Frustrating spins 1/2 on an 8-site fragment of the triangular lattice

All 8 sites have spin s = 1/2. H = Σ J Sᵢ·Sⱼ over 11 bonds:
J = 1 on 1–4, 2–3, 2–6, 3–4, 3–7, 4–5, 6–7, 7–8
J = x on 1–5, 3–6, 4–7
As x rises from 0, bound the first point x* at which the ground state's total spin changes.

Bounds are rounded outwards (lower ones down, upper ones up), and the intercepts and slopes of the states' lines are rounded up. Percentages come from the printed bounds.

Write H = A + xB. For x ≤ 0, Lieb–Mattis applies to the sublattices {1,3,5,6,8} and {2,4,7}, of spins 5×1/2 = 5/2 and 3×1/2 = 3/2, so S = 1. Let E be the lowest energy with S = 1, and F that of the other 4 sectors. Certified diagonalization (<0.1 s) gives, at x = 0:
S | multiplets | energy ≥ | slope ⟨B⟩ ≤
0 | 14 | −3.174 | 0.497
1 | 28 | −3.340 | 0.607
2 | 20 | −2.251 | 0.627
3 | 7 | −0.493 | 0.687
4 | 1 | 1.999 | 0.751

Split B into solvable pieces:
  S₁·S₅ ≥ −(1/2)×(1/2 + 1) = −0.75
  S₃·S₆ ≥ −(1/2)×(1/2 + 1) = −0.75
  S₄·S₇ ≥ −(1/2)×(1/2 + 1) = −0.75
So B ≥ −0.75 − 0.75 − 0.75 = −2.25. By Weyl, F ≥ −3.174 − 2.25x while E's state at x = 0 gives E ≤ −3.339 + 0.607x, so x* ≥ 0.165/2.857 ≥ 0.0577.

E and F are concave, so they lie above their chords and below their states' lines ⟨A⟩ + x⟨B⟩. The spin holds while one of E's lines is under F's chords, and has changed once one of F's lines is under E's chords. A coarse scan first finds the spin changed at x = 1, so start there.
x = 1: E ≥ −2.89 with line −1.814 − 1.074x, and F ≥ −3.14 (S = 0) with line −2.326 − 0.812x.
  −3.339 + 0.607x minus F's chord is −0.165 at 0 and 0.408 at 1, so x* ≥ 1×0.165/0.573 ≥ 0.28.
  −2.326 − 0.812x minus E's chord is 1.014 at 0 and −0.248 at 1, so x* ≤ 1×1.014/1.262 ≤ 0.81.
x = 0.5: E ≥ −3.052 with line −3.321 + 0.54x, and F ≥ −2.949 (S = 0) with line −3.147 + 0.397x.
  [0, 0.5] is safe: at worst, at 0.5, −3.051 < −2.949.
  −3.321 + 0.54x minus F's chord is −0.102 at 0.5 and 0.359 at 1, so x* ≥ 0.5 + 0.5×0.102/0.461 ≥ 0.61.
  −2.326 − 0.812x minus E's chord is 0.32 at 0.5 and −0.248 at 1, so x* ≤ 0.5 + 0.5×0.32/0.568 ≤ 0.79.
x = 0.7: E ≥ −2.947 with line −3.298 + 0.502x, and F ≥ −2.945 (S = 0) with line −2.579 − 0.522x.
  [0.5, 0.7] is safe: at worst, at 0.7, −2.946 < −2.945.
  −3.298 + 0.502x minus F's chord is −0.0016 at 0.7 and 0.344 at 1, so x* ≥ 0.7 + 0.3×0.0016/0.3456 ≥ 0.7013.
  −2.579 − 0.522x minus E's chord is 0.0026 at 0.7 and −0.211 at 1, so x* ≤ 0.7 + 0.3×0.0026/0.2136 ≤ 0.7037.
x = 0.705: E ≥ −2.9444 with line −3.2973 + 0.5008x, and F ≥ −2.9475 (S = 0) with line −2.5768 − 0.5256x.
  −3.2973 + 0.5008x minus F's chord is −0.00174 at 0.7 and 0.003264 at 0.705, so x* ≥ 0.7 + 0.005×0.00174/0.005004 ≥ 0.7017.
  −2.5768 − 0.5256x minus E's chord is 0.00228 at 0.7 and −0.002948 at 0.705, so x* ≤ 0.7 + 0.005×0.00228/0.005228 ≤ 0.7022.

So 0.7017 ≤ x* ≤ 0.7022. The width is 0.071% of the lower end, and Weyl's bound reached 8.2% of that end. To first order in x, S = 0 would cross at (−3.174 + 3.34)/(0.607 − 0.497) ≈ 1.51. Classical spins start to cant near 0.500. Further diagonalization finds a ground state with S = 0 at x = 0.704, 1, 1.5, 2, 3, 5 and 10.